The order of the levels of a one-electron model of Na³⁺

In the continuum in three dimensions, H = −½∇² + V(r) in atomic units, with V(r) = −(4 + 7/(1 + 2.4(e^(1.4r) − 1)))/r. The parameters are round model values. A level's label starts with its number of radial nodes plus ℓ + 1. In what order do the bound levels come, as 8 spin-½ particles fill them, and how short a proof does each step have?

Bounds are rounded outwards (lower ones down, upper ones up), and each staircase's heights away from the curve that it bounds, sometimes with an extra margin. Gaps between levels come from the printed numbers.

At a fixed energy ε, w = √r times the radial function obeys w″ = Qw in the variable ln r, with Q = (ℓ + ½)² + 2r²(V − ε). By Sturm's theorem its zeros count the sector's levels below ε, and raising Q can only remove zeros. So a staircase above Q can prove that one level is below ε, and a staircase below Q that the next is above. The table lists consecutive levels from a validated integration, with the running number of states. It then gives the gap to the next level, between the middles of their intervals and relative to the lower one's binding energy, a separating ε, and the fewest steps found for the two staircases, with at most 60 each and round radii.

level | E between | states | gap | ε | steps
1s | −43.01 and −43.00 | 2 | 87% | −17 | 5 + 4
2s | −5.619 and −5.618 | 4 | 16% | −5 | 42 + 36
2p | −4.735 and −4.734 | 10 | 66% | −3 | 7 + 7
3s | −1.606 and −1.605 | 12 | 14% | −1.49 | 59 + 29
3p | −1.381 and −1.380 | 18 | 22% | −1.17 | 16 + 9
3d | −1.076 and −1.075 | 28 | 30% | −0.98 | 13 + 13
4s | −0.7499 and −0.7498 | 30 | 10% | – | none found
4p | −0.6718 and −0.6717 | 36 | 15% | −0.6 | 24 + 24
4d | −0.5681 and −0.5680 | 46 | – | – | –
In this model the 8 particles leave two places free in 2p.

Two of these pairs of staircases are written out below. On a step of height ±k², let a be k times its length in ln r. Then y = w′/w becomes k(y + k tanh a)/(k + y tanh a) for +k², and k(y − k tan a)/(k + y tan a) for −k². A finite first step starts w at y = k, and the last step adds a zero if it's entered with y < −k. A wall is an infinitely high step, which starts w at zero or ends the count. Each row gives the radius where a step ends, its height (proved in interval arithmetic), a, the new y and the zeros so far. The proof itself uses unrounded a and y.

For 3p < −1.17, Q = 2.25 − 8r + 2.34r² − 70r/(12e^(1.4r) − 7), and a staircase above Q must give at least two zeros:
r | height | a | y | zeros
0.076 | 2.26 | – | 1.503 | 0
0.13 | 0.82 | 0.4861 | 1.093 | 0
0.18 | 0.02 | 0.04602 | 0.8113 | 0
0.23 | −0.6 | 0.1899 | 0.5514 | 0
0.285 | −1.15 | 0.2299 | 0.2681 | 0
0.34 | −1.67 | 0.2280 | −0.03031 | 0
0.42 | −2.13 | 0.3084 | −0.4985 | 0
0.53 | −2.71 | 0.3829 | −1.323 | 0
1.1 | −3.37 | 1.340 | 4.414 | 1
1.9 | −5.29 | 1.257 | −0.3869 | 1
2.3 | −4.32 | 0.3971 | −1.365 | 1
2.7 | −2.65 | 0.2610 | −2.319 | 1
3.2 | 0.4 | 0.1075 | −3.707 | 1
3.9 | 6.55 | 0.5063 | −7.764 | 1
5.9 | 36.5 | 2.501 | 6.730 | 2
∞ | wall | – | – | 2

For 3d > −1.17, Q = 6.25 − 8r + 2.34r² − 70r/(12e^(1.4r) − 7), and a staircase below Q must give no zeros:
r | height | a | y | zeros
0.35 | 1.79 | – | 1.338 | 0
0.52 | 0.68 | 0.3265 | 1.057 | 0
0.69 | −0.13 | 0.1020 | 0.7847 | 0
0.85 | −0.7 | 0.1745 | 0.5468 | 0
1.05 | −1.2 | 0.2315 | 0.2583 | 0
2.25 | −1.64 | 0.9760 | −1.259 | 0
2.85 | −0.49 | 0.1655 | −1.967 | 0
3.7 | 2.14 | 0.3818 | −2.812 | 0
∞ | 8.56 | – | k ≈ 2.926 | 0

For 3d < −0.98, Q = 6.25 − 8r + 1.96r² − 70r/(12e^(1.4r) − 7), and a staircase above Q must give at least one zero:
r | height | a | y | zeros
0.33 | 6.26 | – | 2.502 | 0
0.55 | 1.91 | 0.7060 | 1.591 | 0
0.75 | 0.41 | 0.1986 | 1.154 | 0
0.94 | −0.57 | 0.1705 | 0.8109 | 0
1.15 | −1.28 | 0.2281 | 0.4700 | 0
1.4 | −1.87 | 0.2690 | 0.08496 | 0
2.25 | −2.36 | 0.7289 | −1.226 | 0
2.6 | −1.7 | 0.1885 | −1.797 | 0
3 | −0.37 | 0.08704 | −2.493 | 0
3.5 | 2.11 | 0.2239 | −3.495 | 0
4.2 | 7.16 | 0.4879 | −5.584 | 0
5.7 | 24.32 | 1.506 | 42.58 | 1
∞ | wall | – | – | 1

For 4s > −0.98, Q = 0.25 − 8r + 1.96r² − 70r/(12e^(1.4r) − 7), and a staircase below Q must give at most three zeros:
r | height | a | y | zeros
0.0064 | 0.11 | – | 0.3317 | 0
0.0155 | −0.08 | 0.2502 | 0.1996 | 0
0.029 | −0.35 | 0.3706 | −0.02679 | 0
0.046 | −0.67 | 0.3776 | −0.3561 | 0
0.069 | −1.07 | 0.4194 | −0.9655 | 0
0.11 | −1.71 | 0.6099 | −3.882 | 0
0.3 | −3.84 | 1.966 | 0.1418 | 1
0.46 | −5.05 | 0.9606 | −2.818 | 1
1.05 | −7.62 | 2.278 | 0.1872 | 2
3.1 | −8.69 | 3.191 | 0.04006 | 3
3.9 | −5.96 | 0.5605 | −1.477 | 3
5 | −1.24 | 0.2767 | −2.876 | 3
∞ | 9.22 | – | k ≈ 3.036 | 3